Which cubic operators a lower bound can do without

Example 1: NF at 1.29 Å (singlet), in 6-31G

NF, with its nuclei 1.29 Å apart along z. We keep 12 electrons in 16 localized RHF/6-31G orbitals, and freeze 4 core electrons. Filled in Hartree–Fock: 1 = s(N), 2 = px(N), 3 = σ(N–F), 4 = s(F), 5 = py(F), 6 = px(F). Empty: 7 = py(N), 8 = σ*(N–F). Outer (empty, and beyond the valence shells): 9–12 = s, px, py, pz on N; 13–16 = s, px, py, pz on F.

H is the Hamiltonian in these orbitals, defined by its integrals rounded to doubles, and E₀ is its lowest singlet energy, in this finite basis and not the continuum. Energies are in millihartree, measured from the Hartree–Fock energy, rounded to −153.62722 hartree. Hartree–Fock means the solution that our iterations reach, which need not be the lowest. Bounds are proved, rounding errors included, and other numbers are only computed. The bounds are rounded outwards, and the windows between them come from the printed numbers. A solve can stop short of its optimum, usually by under 0.1 millihartree, so two solves of the same program can differ slightly.

A lower bound L comes from a semidefinite program that writes H − L as a sum of squares, plus terms that vanish at this electron number and spin. The P, Q and G conditions supply the squares O†O in which O is a sum of terms a_p a_q (P), of terms a†_p a†_q (Q), or of terms a†_p a_q and a constant (G). The T2′ condition supplies (C + u)†(C + u) + (C + v)(C + v)†, whose three-body parts cancel. Here C is a sum of cubic terms a†_p a_q a_r, and u and v are sums of single annihilators. We use the doublet part of T2′, in which C has spin ½ and is a sum of terms E_pq a_r, where E_pq = a†_p↑ a_q↑ + a†_p↓ a_q↓. The dual program minimizes the energy over one- and two-electron density matrices that give the vanishing terms a zero mean and no allowed square a negative one. No real state need have these relaxed density matrices. A square's mean is a quadratic form in its coefficients, so each condition says that this form's matrix has no negative eigenvalue. To write it, we normal-order the terms with respect to Hartree–Fock, and count distinct products of spin-orbital operators as orthonormal.

An upper bound comes from a trial state, for which we try two or more choices of orbitals and starting point, suggested by a rough solve with T2′, and keep the most promising. Apart from the bound, we compute the state's second-order perturbation correction, from a random sample of its terms if there are too many to sum.

A selected-CI trial state of about 2 million determinants in localized orbitals gives E₀ ≤ −236.3, and second-order perturbation theory would lower its energy by less than 0.01. P, Q and G give E₀ ≥ −293.2, so the window between the bounds is 56.9 wide.

The whole T2′ matrix has rows for 16³ = 4096 index triples pqr. It gives E₀ ≥ −239.3, a window of 3.0. We now shrink it. Each round tries removing each of several sets of triples, solves again, and keeps the removal that loses least per triple. We stop after 11 rounds, or sooner if we have lost 40% of the whole matrix's gain or have fewer than four candidates.

The sets are built from these groups of orbitals. A group's change in occupation is the sum of |occupation − Hartree–Fock occupation| over its orbitals.
group | orbitals | change in occupation in the trial state
filled(N) | 1, 2 | 0.888
σ(N–F) | 3, 8 | 0.086
filled(F) | 4–6 | 0.202
py(N) | 7 | 1.008
outer(N) | 9–12 | 0.035
outer(F) | 13–16 | 0.040

Two measures of a set come from the present certificate, before any new solve. Its weight is its share of the squared coefficients of all the cubic terms. Its deletion cost is the mean that the squares would have at the relaxed density matrices, where they now vanish, if we just deleted those terms.

We consider the sets of triples with at least k indices in a union of up to k groups, for k = 1, 2 or 3. A round's candidates are those that hold between 5% and 60% of the remaining triples, counting as one any that would remove the same triples. We measure them all, or a random 50 if there are more. If there are more than eight, we try the five with the lowest ratio of deletion cost to (triples removed)^1.5, and three others at random.

Round 1, with 4096 triples. We try 8 of the 50 candidates.
set | triples | weight | deletion cost
(a) at least two indices in outer(N) | 640 | 17% | 8.0
(b) at least one index in outer(N) | 2368 | 26% | 36.4
(c) at least two indices in outer(F) | 640 | 30% | 19.5
(d) at least two indices in filled(N) ∪ filled(F) | 950 | 32% | 127
(e) all three indices in filled(N) ∪ outer(N) | 216 | 10% | 21.5
(f) all three indices in outer(N) ∪ outer(F) | 512 | 3.1% | 0.65
(g) at least two indices in outer(N) ∪ outer(F) | 2048 | 50% | 28.8
(h) all three indices in py(N) ∪ outer(N) ∪ outer(F) | 729 | 13% | 8.3
Losses (here and below, from the unrounded bounds), smallest first: (f) 0.23, (a) 3.5, (c) 4.0, (h) 4.1, (e) 7.9, (g) 13.6, (b) 25.9, (d) 30.2.
We remove (f), which leaves E₀ ≥ −239.5, a window of 3.2.

Round 2, with 3584 triples. We try 8 of the 45 candidates.
set | triples | weight | deletion cost
(a) at least one index in filled(F) | 1899 | 52% | 106
(b) at least two indices in outer(N) | 384 | 17% | 7.4
(c) at least one index in outer(N) | 1920 | 24% | 35.6
(d) at least one index in outer(F) | 1920 | 40% | 76.0
(e) at least two indices in filled(N) ∪ filled(F) | 950 | 32% | 127
(f) all three indices in filled(F) ∪ outer(F) | 279 | 25% | 46.2
(g) at least two indices in py(N) ∪ outer(N) | 694 | 22% | 71.3
(h) at least two indices in outer(N) ∪ outer(F) | 1536 | 51% | 27.7
Losses, smallest first: (b) 3.7, (f) 11.6, (h) 13.4, (g) 16.8, (c) 25.8, (d) 28.2, (e) 31.6, (a) 38.7.
We remove (h), which leaves E₀ ≥ −252.9, a window of 16.6.

Round 3, with 2048 triples. We try 8 of the 45 candidates.
set | triples | weight | deletion cost
(a) at least one index in σ(N–F) | 968 | 55% | 54.4
(b) at least one index in outer(N) | 768 | 17% | 31.0
(c) at least one index in outer(F) | 768 | 49% | 51.6
(d) at least two indices in filled(N) ∪ σ(N–F) | 640 | 37% | 94.7
(e) all three indices in filled(F) ∪ outer(N) | 135 | 5.2% | 3.8
(f) at least two indices in py(N) ∪ outer(F) | 214 | 6.0% | 54.2
(g) all three indices in σ(N–F) ∪ filled(F) ∪ outer(N) | 425 | 19% | 22.5
(h) all three indices in σ(N–F) ∪ py(N) ∪ outer(N) | 135 | 7.9% | 33.5
Losses, smallest first: (e) 2.2, (f) 10.2, (h) 10.4, (g) 12.2, (b) 18.5, (c) 20.5, (d) 31.0, (a) 32.4.
We remove (e), which leaves E₀ ≥ −255.2, a window of 18.9.

Round 4, with 1913 triples. We try 8 of the 43 candidates.
set | triples | weight | deletion cost
(a) at least one index in filled(N) | 968 | 33% | 84.0
(b) at least two indices in σ(N–F) | 176 | 21% | 24.0
(c) at least one index in σ(N–F) | 968 | 59% | 50.7
(d) at least one index in outer(N) | 660 | 15% | 29.9
(e) at least one index in outer(F) | 768 | 53% | 48.2
(f) at least two indices in filled(N) ∪ filled(F) | 815 | 40% | 106
(g) at least two indices in σ(N–F) ∪ outer(N) | 464 | 26% | 29.8
(h) all three indices in filled(N) ∪ σ(N–F) ∪ outer(N) | 256 | 17% | 50.9
Losses, smallest first: (b) 14.4, (h) 16.3, (d) 17.3, (e) 19.7, (g) 19.8, (a) 30.2, (c) 31.0, (f) 32.3.
We remove (e), which leaves E₀ ≥ −274.9, a window of 38.6.

Of the 53.9 that the whole matrix gains over P, Q and G, 88% of the triples keep 100% and 28% of the triples keep 34%.

Example 2: the azide ion with its N1–N2–N3 angle at 180°, in 6-31G

The definitions and methods carry over from above, with every symbol now referring to this example.

The azide ion (N₃⁻, SMILES [N-]=[N+]=[N-], with its heavy atoms numbered from the left), with its N1–N2–N3 angle set to 180°. Its nuclei are fixed at these points, in Å:
N1 0 −1.159 0
N2 0 0 0
N3 0 1.159 0
We keep 16 electrons in 24 localized RHF/6-31G orbitals, and freeze 6 core electrons. Filled in Hartree–Fock: 1 = sp(N1), 2 = σ(N1–N2), 3 = πx(N1–N2), 4 = πz(N1–N2), 5 = σ(N2–N3), 6 = πx(N2–N3), 7 = πz(N2–N3), 8 = sp(N3). Empty: 9 = σ*(N1–N2), 10 = πx*(N1–N2–N3), 11 = πz*(N1–N2–N3), 12 = σ*(N2–N3). Outer (empty, and beyond the valence shells): 13–16 = s, px, py, pz on N1; 17–20 = s, px, py, pz on N2; 21–24 = s, px, py, pz on N3.

Energies are in millihartree, measured from the Hartree–Fock energy, rounded to −163.15561 hartree.

A selected-CI trial state of about 1 million determinants in natural orbitals gives E₀ ≤ −371.2, and second-order perturbation theory would lower its energy by 2.5. P, Q and G give E₀ ≥ −472.6, so the window between the bounds is 101.4 wide.

The whole T2′ matrix has rows for 24³ = 13824 index triples pqr. It gives E₀ ≥ −377.4, a window of 6.2. We now shrink it. Where two tries are the same up to symmetry, we may solve just one.

The sets are built from these groups of orbitals.
group | orbitals | change in occupation in the trial state
sp(N1) | 1 | 0.023
σ(N1–N2) | 2, 9 | 0.047
π(N1–N2) | 3, 4 | 0.136
σ(N2–N3) | 5, 12 | 0.047
π(N2–N3) | 6, 7 | 0.136
sp(N3) | 8 | 0.023
π(N1–N2–N3) | 10, 11 | 0.225
outer(heavy atoms) | 13–24 | 0.089

We consider the sets of triples with at least k indices in a union of up to k groups, for k = 1, 2 or 3.

Round 1, with 13824 triples. We try 8 of the 49 candidates.
set | triples | weight | deletion cost
(a) at least one index in sp(N1) | 1657 | 15% | 34.2
(b) all three indices in outer(heavy atoms) | 1728 | 4.1% | 0.73
(c) at least two indices in outer(heavy atoms) | 6912 | 49% | 34.9
(d) at least two indices in sp(N1) ∪ outer(heavy atoms) | 7774 | 55% | 52.5
(e) at least two indices in π(N1–N2) ∪ σ(N2–N3) | 1024 | 10% | 51.2
(f) at least two indices in π(N1–N2) ∪ π(N2–N3) | 1024 | 8.8% | 63.4
(g) at least two indices in sp(N3) ∪ outer(heavy atoms) | 7774 | 55% | 52.5
(h) all three indices in π(N1–N2–N3) ∪ outer(heavy atoms) | 2744 | 17% | 6.3
Losses (here and below, from the unrounded bounds), smallest first: (b) 0.31, (h) 3.4, (a) 18.2, (f) 18.2, (c) 19.2, (e) 22.4, (d) 33.7, (g) 33.7.
We remove (b), which leaves E₀ ≥ −377.8, a window of 6.6.

Round 2, with 12096 triples. We try 8 of the 51 candidates.
set | triples | weight | deletion cost
(a) at least two indices in outer(heavy atoms) | 5184 | 49% | 33.6
(b) at least two indices in sp(N1) ∪ outer(heavy atoms) | 6046 | 55% | 51.4
(c) all three indices in σ(N1–N2) ∪ outer(heavy atoms) | 1016 | 6.4% | 10.5
(d) at least two indices in σ(N1–N2) ∪ outer(heavy atoms) | 6896 | 58% | 65.4
(e) at least two indices in σ(N2–N3) ∪ outer(heavy atoms) | 6896 | 58% | 65.4
(f) at least two indices in sp(N3) ∪ outer(heavy atoms) | 6046 | 55% | 51.3
(g) all three indices in sp(N1) ∪ π(N2–N3) ∪ outer(heavy atoms) | 1647 | 18% | 24.8
(h) all three indices in π(N1–N2) ∪ sp(N3) ∪ outer(heavy atoms) | 1647 | 18% | 24.8
Losses, smallest first: (c) 6.7, (g) 14.0, (h) 14.0, (a) 18.9, (b) 33.4, (f) 33.4, (d) 44.1, (e) 44.1.
We remove (a), which leaves E₀ ≥ −396.7, a window of 25.5.

Round 3, with 6912 triples. We try 8 of the 54 candidates.
set | triples | weight | deletion cost
(a) at least one index in σ(N1–N2) | 2312 | 34% | 46.8
(b) at least one index in σ(N2–N3) | 2312 | 34% | 46.8
(c) at least two indices in σ(N1–N2) ∪ outer(heavy atoms) | 1712 | 27% | 26.2
(d) at least two indices in σ(N2–N3) ∪ π(N2–N3) | 1024 | 24% | 71.9
(e) at least two indices in σ(N2–N3) ∪ outer(heavy atoms) | 1712 | 27% | 26.2
(f) at least two indices in sp(N3) ∪ outer(heavy atoms) | 862 | 12% | 22.8
(g) at least two indices in π(N1–N2–N3) ∪ outer(heavy atoms) | 1712 | 19% | 23.6
(h) all three indices in π(N2–N3) ∪ sp(N3) ∪ outer(heavy atoms) | 351 | 7.0% | 29.2
Losses, smallest first: (h) 12.4, (f) 14.5, (g) 19.0, (c) 25.2, (e) 25.2, (d) 32.9, (a) 42.6, (b) 42.6.
We remove (g), which leaves E₀ ≥ −415.6, a window of 44.4.

Of the 95.2 that the whole matrix gains over P, Q and G, 88% of the triples keep 100% and 38% of the triples keep 60%.

Example 3: nitrous oxide with its N1–N2–O angle at 165°, in 6-31G

The definitions and methods carry over from above, with every symbol now referring to this example.

Nitrous oxide (N₂O, SMILES [N-]=[N+]=O, with its heavy atoms numbered from the left), with its N1–N2–O angle set to 165°. Its nuclei are fixed at these points, in Å:
N1 0.14 1.155 0
N2 −0.095 0.074 0
O −0.039 −1.075 0
We keep 16 electrons in 24 localized RHF/6-31G orbitals, and freeze 6 core electrons. Filled in Hartree–Fock: 1 = sp(N1), 2 = σ(N1–N2), 3 = π(N1–N2), 4 = πz(N1–N2), 5 = σ(N2–O), 6 = s(O), 7 = pz(O), 8 = p(O). Empty: 9 = σ*(N1–N2), 10 = πz*(N1–N2–O), 11 = π*(N1–N2–O), 12 = σ*(N2–O). Outer (empty, and beyond the valence shells): 13–16 = s, px, py, pz on N1; 17–20 = s, px, py, pz on N2; 21–24 = s, px, py, pz on O.

Energies are in millihartree, measured from the Hartree–Fock energy, rounded to −183.54663 hartree.

A selected-CI trial state of about 500,000 determinants in localized orbitals gives E₀ ≤ −375.0, and second-order perturbation theory would lower its energy by 4.2. P, Q and G give E₀ ≥ −473.2, so the window between the bounds is 98.2 wide.

The whole T2′ matrix has rows for 24³ = 13824 index triples pqr. It gives E₀ ≥ −383.3, a window of 8.3. We now shrink it.

We sort the orbitals into classes: c = 3, 4, 7, 8, 10, 11 (most correlated, with an occupation in the trial state more than 0.04 from Hartree–Fock's); f = 1, 2, 5, 6 (other filled); e = 9, 12 (other empty valence); o = 13–24 (outer). A pattern such as o†co stands for the terms a†_p a_q a_r with p in o, one of q and r in c and the other in o, and ∗ is any orbital.

We consider the patterns with at most one ∗.

Round 1, with 13824 triples. We try 8 of the 22 candidates.
set | triples | weight | deletion cost
c†f∗ | 1056 | 6.1% | 27.5
o†c∗ | 3024 | 29% | 57.1
o†fo | 1152 | 13% | 3.8
o†e∗ | 1104 | 7.1% | 2.5
o†oo | 1728 | 4.7% | 0.91
o†o∗ | 5184 | 48% | 14.3
∗†fo | 2304 | 19% | 6.5
∗†oo | 3456 | 5.3% | 13.3
Losses (here and below, from the unrounded bounds), smallest first: o†oo 0.28, o†fo 1.1, o†e∗ 1.6, ∗†oo 2.2, ∗†fo 2.6, o†o∗ 7.6, c†f∗ 8.0, o†c∗ 14.8.
We remove o†oo, which leaves E₀ ≥ −383.6, a window of 8.6.

Round 2, with 12096 triples. We try 8 of the 21 candidates.
set | triples | weight | deletion cost
c†c∗ | 1512 | 18% | 122
c†o∗ | 2592 | 4.1% | 21.8
e†o∗ | 864 | 3.8% | 1.6
o†co | 1728 | 27% | 7.9
o†e∗ | 1104 | 7.5% | 2.7
o†o∗ | 3456 | 47% | 14.4
∗†cc | 864 | 12% | 99.2
∗†fo | 2304 | 19% | 6.1
Losses, smallest first: e†o∗ 0.60, o†e∗ 1.8, ∗†fo 3.2, o†co 4.2, c†o∗ 6.6, o†o∗ 7.3, ∗†cc 26.3, c†c∗ 38.6.
We remove e†o∗, which leaves E₀ ≥ −384.2, a window of 9.2.

Round 3, with 11232 triples. We try 8 of the 26 candidates.
set | triples | weight | deletion cost
c†fo | 576 | 1.3% | 0.83
c†f∗ | 1056 | 7.1% | 28.4
f†co | 576 | 0.2% | 4.3
o†eo | 576 | 5.4% | 1.6
o†e∗ | 1104 | 8.7% | 3.4
o†o∗ | 3456 | 49% | 15.0
∗†cf | 1152 | 14% | 68.9
∗†fo | 2112 | 18% | 5.3
Losses, smallest first: c†fo 0.31, o†eo 0.78, f†co 2.3, o†e∗ 3.0, ∗†fo 3.1, o†o∗ 8.7, c†f∗ 9.5, ∗†cf 19.2.
We remove c†fo, which leaves E₀ ≥ −384.5, a window of 9.5.

Round 4, with 10656 triples. We try 8 of the 25 candidates.
set | triples | weight | deletion cost
c†e∗ | 552 | 4.2% | 28.3
o†cf | 576 | 1.2% | 26.7
o†fo | 1152 | 17% | 3.9
o†f∗ | 2112 | 19% | 44.2
o†eo | 576 | 5.0% | 0.35
o†e∗ | 1104 | 8.4% | 2.3
o†o∗ | 3456 | 51% | 15.1
∗†fo | 1536 | 17% | 4.1
Losses, smallest first: o†eo 0.79, o†fo 2.0, ∗†fo 2.8, o†e∗ 3.3, c†e∗ 8.4, o†cf 9.7, o†o∗ 10.1, o†f∗ 13.8.
We remove o†eo, which leaves E₀ ≥ −385.3, a window of 10.3.

Round 5, with 10080 triples. We try 8 of the 23 candidates.
set | triples | weight | deletion cost
c†oo | 864 | 0.2% | 4.2
f†f∗ | 704 | 15% | 8.5
o†co | 1728 | 31% | 9.3
o†o∗ | 2880 | 51% | 16.5
∗†ce | 576 | 6.6% | 30.7
∗†co | 3168 | 33% | 22.1
∗†fo | 1536 | 21% | 6.0
∗†oo | 1440 | 0.3% | 7.2
Losses, smallest first: c†oo 1.2, ∗†oo 2.0, ∗†fo 3.5, o†co 5.5, f†f∗ 6.3, o†o∗ 9.3, ∗†ce 13.6, ∗†co 13.7.
We remove c†oo, which leaves E₀ ≥ −386.5, a window of 11.5.

Round 6, with 9216 triples. We try 8 of the 23 candidates.
set | triples | weight | deletion cost
c†co | 864 | 1.7% | 5.0
f†oo | 576 | 0.0% | 0.65
f†o∗ | 1728 | 0.6% | 6.0
o†co | 1728 | 34% | 12.3
o†e∗ | 528 | 3.2% | 1.6
∗†cf | 1152 | 14% | 77.1
∗†co | 3168 | 36% | 22.5
∗†fo | 1536 | 23% | 7.3
Losses, smallest first: f†oo 0.86, o†e∗ 2.8, c†co 3.8, f†o∗ 4.6, ∗†fo 4.7, o†co 7.1, ∗†co 14.4, ∗†cf 24.0.
We remove f†oo, which leaves E₀ ≥ −387.4, a window of 12.4.

Round 7, with 8640 triples. We try 8 of the 22 candidates.
set | triples | weight | deletion cost
f†o∗ | 1152 | 0.6% | 4.8
o†fo | 1152 | 23% | 7.6
o†e∗ | 528 | 3.2% | 1.9
o†o∗ | 2880 | 58% | 23.6
∗†cf | 1152 | 14% | 78.0
∗†ce | 576 | 5.7% | 25.8
∗†co | 3168 | 37% | 22.4
∗†fo | 1536 | 23% | 7.8
Losses, smallest first: o†e∗ 2.9, f†o∗ 3.8, o†fo 4.2, ∗†fo 5.0, ∗†ce 13.4, ∗†co 14.5, o†o∗ 16.7, ∗†cf 24.9.
We remove ∗†fo, which leaves E₀ ≥ −392.3, a window of 17.3.

Round 8, with 7104 triples. We try 8 of the 22 candidates.
set | triples | weight | deletion cost
c†c∗ | 1512 | 20% | 106
c†f∗ | 480 | 7.3% | 28.8
c†o∗ | 1152 | 2.7% | 7.6
f†co | 576 | 0.3% | 2.3
f†o∗ | 768 | 0.4% | 3.8
o†e∗ | 528 | 4.2% | 2.3
∗†ce | 576 | 6.9% | 22.7
∗†co | 3168 | 49% | 25.9
Losses, smallest first: f†co 2.4, o†e∗ 3.1, f†o∗ 3.6, c†o∗ 6.6, ∗†ce 13.6, c†f∗ 15.2, ∗†co 20.7, c†c∗ 46.4.
We remove f†co, which leaves E₀ ≥ −394.7, a window of 19.7.

Round 9, with 6528 triples. We try 8 of the 20 candidates.
set | triples | weight | deletion cost
c†co | 864 | 3.0% | 5.2
c†f∗ | 480 | 8.2% | 31.1
c†o∗ | 1152 | 3.2% | 7.7
o†co | 1728 | 44% | 14.9
o†e∗ | 528 | 4.4% | 2.8
∗†cc | 864 | 13% | 94.0
∗†ce | 576 | 7.1% | 20.9
∗†co | 2592 | 47% | 22.1
Losses, smallest first: o†e∗ 3.0, c†co 4.9, c†o∗ 6.6, o†co 11.9, ∗†ce 12.7, c†f∗ 17.9, ∗†co 18.3, ∗†cc 35.7.
We remove c†co, which leaves E₀ ≥ −399.7, a window of 24.7.

Round 10, with 5664 triples. We try 8 of the 21 candidates.
set | triples | weight | deletion cost
f†f∗ | 320 | 17% | 11.4
o†cc | 432 | 3.0% | 24.2
o†cf | 576 | 1.2% | 29.6
o†ce | 288 | 2.3% | 1.2
o†co | 1728 | 48% | 14.9
o†c∗ | 3024 | 54% | 68.1
o†e∗ | 528 | 4.6% | 2.5
∗†eo | 480 | 0.2% | 4.1
Losses, smallest first: o†ce 2.0, ∗†eo 2.7, o†e∗ 3.1, f†f∗ 8.2, o†co 13.4, o†cc 16.7, o†cf 20.1, o†c∗ 39.9.
We remove ∗†eo, which leaves E₀ ≥ −402.3, a window of 27.3.

Round 11, with 5184 triples. We try 8 of the 18 candidates.
set | triples | weight | deletion cost
f†f∗ | 320 | 18% | 12.5
o†cf | 576 | 1.2% | 30.5
o†ce | 288 | 2.7% | 1.7
o†co | 1728 | 46% | 15.1
o†c∗ | 3024 | 52% | 69.3
o†e∗ | 528 | 5.5% | 3.5
∗†ff | 384 | 5.3% | 33.1
∗†fe | 384 | 6.3% | 5.3
Losses, smallest first: o†ce 2.4, o†e∗ 4.1, ∗†fe 5.1, f†f∗ 8.5, o†co 13.6, o†cf 21.9, ∗†ff 21.9, o†c∗ 42.8.
We remove o†e∗, which leaves E₀ ≥ −406.4, a window of 31.4.

Of the 89.9 that the whole matrix gains over P, Q and G, 73% of the triples keep 98%, 51% of the triples keep 90% and 34% of the triples keep 74%.

Example 4: the nitrite ion with its N–O3 bond stretched to 1.80 Å, in 6-31G

The definitions and methods carry over from above, with every symbol now referring to this example.

The nitrite ion (NO₂⁻, SMILES O=N[O-], with its heavy atoms numbered from the left), with its N–O3 bond stretched from 1.27 to 1.80 Å. Its nuclei are fixed at these points, in Å:
O1 0.197 −1.232 0
N −0.543 −0.197 0
O3 0.279 1.404 0
We keep 18 electrons in 24 localized RHF/6-31G orbitals, and freeze 6 core electrons. Filled in Hartree–Fock: 1 = s(O1), 2 = p(O1), 3 = σ(O1–N), 4 = πz(O1–N), 5 = sp(N), 6 = σ(N–O3), 7 = s(O3), 8 = p(O3), 9 = pz(O3). Empty: 10 = σ*(O1–N), 11 = πz*(O1–N), 12 = σ*(N–O3). Outer (empty, and beyond the valence shells): 13–16 = s, px, py, pz on O1; 17–20 = s, px, py, pz on N; 21–24 = s, px, py, pz on O3.

Energies are in millihartree, measured from the Hartree–Fock energy, rounded to −203.87628 hartree.

A selected-CI trial state of about 500,000 determinants in localized orbitals gives E₀ ≤ −432.3, and second-order perturbation theory would lower its energy by 9.6. P, Q and G give E₀ ≥ −558.3, so the window between the bounds is 126.0 wide.

The whole T2′ matrix has rows for 24³ = 13824 index triples pqr. It gives E₀ ≥ −453.2, a window of 20.9. We now shrink it.

The sets are built from these groups of orbitals. A group's change in occupation is the sum of |occupation − Hartree–Fock occupation| over its orbitals.
group | orbitals | change in occupation in the trial state
filled(O1) | 1, 2 | 0.120
σ(O1–N) | 3, 10 | 0.080
πz(O1–N) | 4, 11 | 0.472
sp(N) | 5 | 0.056
σ(N–O3) | 6, 12 | 0.488
filled(O3) | 7–9 | 0.397
outer s | 13, 17, 21 | 0.026
outer p | 14–16, 18–20, 22–24 | 0.091

We consider the sets of triples with at least k indices in a union of up to k groups, for k = 1, 2 or 3.

Round 1, with 13824 triples. We try 8 of the 61 candidates.
set | triples | weight | deletion cost
(a) at least two indices in outer p | 4374 | 29% | 22.7
(b) at least two indices in filled(O1) ∪ outer s | 1550 | 19% | 44.1
(c) all three indices in sp(N) ∪ outer p | 1000 | 5.7% | 7.4
(d) all three indices in σ(N–O3) ∪ outer p | 1331 | 11% | 48.7
(e) all three indices in outer s ∪ outer p | 1728 | 5.7% | 3.2
(f) at least two indices in outer s ∪ outer p | 6912 | 49% | 45.9
(g) all three indices in σ(O1–N) ∪ outer s ∪ outer p | 2744 | 11% | 20.6
(h) all three indices in sp(N) ∪ outer s ∪ outer p | 2197 | 11% | 12.9
Losses (here and below, from the unrounded bounds), smallest first: (e) 0.67, (c) 2.9, (h) 5.3, (d) 8.8, (g) 9.6, (a) 10.7, (b) 15.0, (f) 23.8.
We remove (e), which leaves E₀ ≥ −453.8, a window of 21.5.

Round 2, with 12096 triples. We try 8 of the 53 candidates.
set | triples | weight | deletion cost
(a) at least one index in outer s | 3564 | 24% | 45.5
(b) at least two indices in outer p | 2916 | 28% | 19.5
(c) at least two indices in filled(O1) ∪ πz(O1–N) | 1024 | 15% | 105
(d) at least two indices in σ(O1–N) ∪ outer p | 4592 | 36% | 66.1
(e) at least two indices in sp(N) ∪ outer s | 754 | 13% | 20.6
(f) at least two indices in sp(N) ∪ outer p | 3742 | 34% | 40.4
(g) at least two indices in outer s ∪ outer p | 5184 | 49% | 42.1
(h) all three indices in πz(O1–N) ∪ outer s ∪ outer p | 1016 | 10% | 25.7
Losses, smallest first: (b) 10.4, (e) 11.0, (h) 12.5, (g) 23.1, (f) 23.8, (c) 30.5, (d) 39.7, (a) 45.2.
We remove (b), which leaves E₀ ≥ −464.3, a window of 32.0.

Round 3, with 9180 triples. We try 8 of the 56 candidates.
set | triples | weight | deletion cost
(a) at least one index in filled(O1) | 2690 | 27% | 68.9
(b) at least one index in σ(O1–N) | 2690 | 19% | 61.1
(c) at least one index in filled(O3) | 3834 | 31% | 91.9
(d) at least one index in outer s | 3564 | 46% | 40.6
(e) at least two indices in sp(N) ∪ filled(O3) | 1024 | 19% | 71.3
(f) at least two indices in outer s ∪ outer p | 2268 | 41% | 16.6
(g) all three indices in σ(O1–N) ∪ πz(O1–N) ∪ outer p | 496 | 8.3% | 46.3
(h) all three indices in πz(O1–N) ∪ filled(O3) ∪ outer s | 485 | 14% | 32.1
Losses, smallest first: (f) 12.7, (h) 18.7, (g) 21.9, (e) 26.3, (a) 39.9, (c) 40.7, (d) 45.2, (b) 49.6.
We remove (f), which leaves E₀ ≥ −476.9, a window of 44.6.

Round 4, with 6912 triples. We try 8 of the 51 candidates.
set | triples | weight | deletion cost
(a) at least one index in filled(O1) | 2312 | 31% | 69.1
(b) at least one index in σ(O1–N) | 2312 | 36% | 58.2
(c) at least one index in filled(O3) | 3267 | 26% | 93.8
(d) at least one index in outer p | 3888 | 34% | 96.4
(e) at least two indices in σ(O1–N) ∪ outer p | 1352 | 24% | 35.3
(f) all three indices in filled(O1) ∪ filled(O3) ∪ outer s | 350 | 11% | 21.7
(g) all three indices in σ(O1–N) ∪ σ(N–O3) ∪ outer p | 496 | 12% | 36.9
(h) all three indices in σ(O1–N) ∪ filled(O3) ∪ outer p | 800 | 14% | 47.1
Losses, smallest first: (f) 14.1, (g) 19.8, (h) 22.6, (e) 27.8, (c) 37.9, (a) 38.4, (b) 46.0, (d) 55.6.
We remove (c), which leaves E₀ ≥ −514.8, a window of 82.5.

Of the 105.1 that the whole matrix gains over P, Q and G, 88% of the triples keep 99%, 66% of the triples keep 89% and 26% of the triples keep 41%.